Young-diagram inequalities for an SU(3) strip with four sites, two triangles and one square per cell

For each n ∈ ℤ, the sites aₙ, bₙ, cₙ and dₙ have three states (colours), P swaps two sites, and

H = Σₙ [P(aₙ, bₙ) + P(bₙ, cₙ) + P(aₙ, cₙ) + P(aₙ, dₙ) + P(cₙ, dₙ) + P(bₙ, aₙ₊₁) + P(cₙ, bₙ₊₁)].

Bound the ground-state energy per cell, e, in exact rationals.

Bounds and percentage ranges are rounded outwards (lower ends down, upper ends up), but values after ≈ are rounded to the nearest. The gap and percentages come from the printed bounds.

Averaged over n, let x = ⟨P(aₙ, bₙ) + P(bₙ, cₙ)⟩/2, y = ⟨P(aₙ, cₙ)⟩, z = ⟨P(aₙ, dₙ) + P(cₙ, dₙ)⟩/2 and u = ⟨P(bₙ, aₙ₊₁) + P(cₙ, bₙ₊₁)⟩/2, so that e = 2x + y + 2z + 2u. A block here is two groups of sites, with one coupling inside each and one between them. The sum P(A) of all swaps in a group equals Σ(column − row) over the boxes of its Young diagram, which has at most three rows and is written by row lengths. The swaps across are P(A; B) = P(A ∪ B) − P(A) − P(B), and α⊗β → γ gives the diagrams of A, B and A ∪ B. A block's lowest level, averaged over its images under the lattice's symmetries, is a linear inequality on the means, and a linear program combines these.

Single bonds give x ≥ −1, y ≥ −1, z ≥ −1 and u ≥ −1, so e ≥ −2 − 1 − 2 − 2 = −7. Such blocks of three gain nothing in x, y, z and u alone.

Blocks of four sites:
- P(a₁, c₁; b₁, d₁) is least for [11]⊗[2] → [211], at −2 + 1 − 1 = −2, tied with [2]⊗[11] → [211] and [2]⊗[2] → [22], so x + z ≥ −1 (the last optimum had −2).
- P(b₁, b₂; c₁, a₂) is least for [11]⊗[2] → [211], at −2 + 1 − 1 = −2, tied with [2]⊗[11] → [211] and [2]⊗[2] → [22], so x + u ≥ −1 (was −2).
- P(a₁, d₁, b₂; c₁) is least for [21]⊗[1] → [211], at −2 − 0 = −2, so y + z + u ≥ −2 (was −3).
Then e = (x + z) + (x + u) + (y + z + u) ≥ −1 − 1 − 2 = −4. An optimal point is x = −1/2, y = −1, z = −1/2, u = −1/2.

Blocks of up to five sites:
- P(a₁, b₁, d₁, b₂; c₁) is least for [22]⊗[1] → [221], at −2 − 0 = −2, tied with [31]⊗[1] → [311], so x + y + z + u ≥ −2 (was −5/2).
- 2P(a₁, c₁; d₁) − P(a₁, c₁) is least for [11]⊗[1] → [111], at 2(−3 + 1) − (−1) = −3, tied with [2]⊗[1] → [21], so −y + 4z ≥ −3.
Then e = (6/5)(x + y + z + u) + (4/5)(x + u) + (1/5)(−y + 4z) ≥ −12/5 − 4/5 − 3/5 = −19/5 = −3.8. An optimal point is x = 0, y = −1/5, z = −4/5, u = −1. Such blocks of six gain nothing in x, y, z and u alone.

Bring in the uncoupled p = ⟨P(bₙ, dₙ₊₁) + P(dₙ, bₙ₊₁)⟩/2, which must cancel in the end:
- P(c₁, d₁, a₂, c₂, a₃; b₂) is least for [32]⊗[1] → [321], at 0 − 2 = −2, tied with [41]⊗[1] → [411], so 2x + 2u + p ≥ −2.
- 2P(d₁, b₂; c₁) − P(d₁, b₂) is least for [11]⊗[1] → [111], at 2(−3 + 1) − (−1) = −3, tied with [2]⊗[1] → [21], so 2z + 2u − p ≥ −3.
Then e = (x + y + z + u) + (1/2)(x + z) + (1/4)(2x + 2u + p) + (1/4)(2z + 2u − p) ≥ −2 − 1/2 − 1/2 − 3/4 = −15/4 = −3.75. An optimal point is x = −3/16, y = −1/4, z = −13/16, u = −3/4, p = −1/8.

All two-group blocks of up to six among seven consecutive sites (ordered a₁, b₁, c₁, d₁, a₂, …), with 17 unknowns, stay at −15/4. The uncoupled p was picked with hindsight, by trying subsets of the means in this program's certificate.

From above, take products of antisymmetrized blocks. A swap is −1 inside one, and between blocks its mean is the chance of equal colours. Periods of 1, 2 and 3 cells were searched.
- Single sites, repeated every cell: give colour 1 to a₁, colour 2 to b₁, d₁ and colour 3 to c₁. Then x = 0, y = 0, z = 0 and u = 0, so e ≤ 0.
- Pairs, repeated every cell: antisymmetrize a₁c₁ in colours {1, 2}; give colour 3 to b₁, d₁. Then x = 0, y = −1, z = 0 and u = 0, so e ≤ −1.
- Up to three sites, repeated every three cells: antisymmetrize a₁c₁d₁ in a singlet, b₁a₂b₂ in a singlet, c₂d₂b₃ in a singlet and a₃c₃d₃ in a singlet. Then x = (5×1/3 − 1)/6 = 1/9, y = (−2×1 + 1/3)/3 = −5/9, z = (−5×1 + 1/3)/6 = −7/9 and u = (−2×1 + 4×1/3)/6 = −1/9, so e ≤ −19/9 ≈ −2.1111.

Numerically, weighted clusters of 9 sites certify e ≥ −3.213 (0.4 s for the best cluster tried), and a matrix-product state of bond dimension 32 certifies e ≤ −2.864 (5 s). The gap between the rational bounds −15/4 and −19/9 is 1.64, about 32% of the best upper bound's depth below the infinite-temperature energy of 7/3. By the numerical bounds, the rational lower bound's own error is 32 to 55% of that gap.

The matrix-product state has x = −0.258, y = −0.707, z = −0.620, u = −0.201 and p = 0.344 (uncertified). Its excess over −15/4, which includes its own error, is the sum of each inequality's slack times its multiplier:

inequality | slack | multiplier | product
x + y + z + u ≥ −2 | 0.214 | 1 | 0.214
x + z ≥ −1 | 0.122 | 1/2 | 0.061
2x + 2u + p ≥ −2 | 1.426 | 1/4 | 0.357
2z + 2u − p ≥ −3 | 1.014 | 1/4 | 0.254

These products, from the rounded means, add up to 0.886.

With coupling J on the u bonds, e = 2x + y + 2z + 2Ju. Leaving out the uncoupled pairs, the inequalities above give:

J | optimal x, y, z, u | e ≥
0 to 1/2 | 0, −1, −1, 0 | −3
1/2 to 1 | −1/5, −1/5, −4/5, −4/5 | −11/5 − (8/5)J
1 to 4 | 0, −1/5, −4/5, −1 | −9/5 − 2J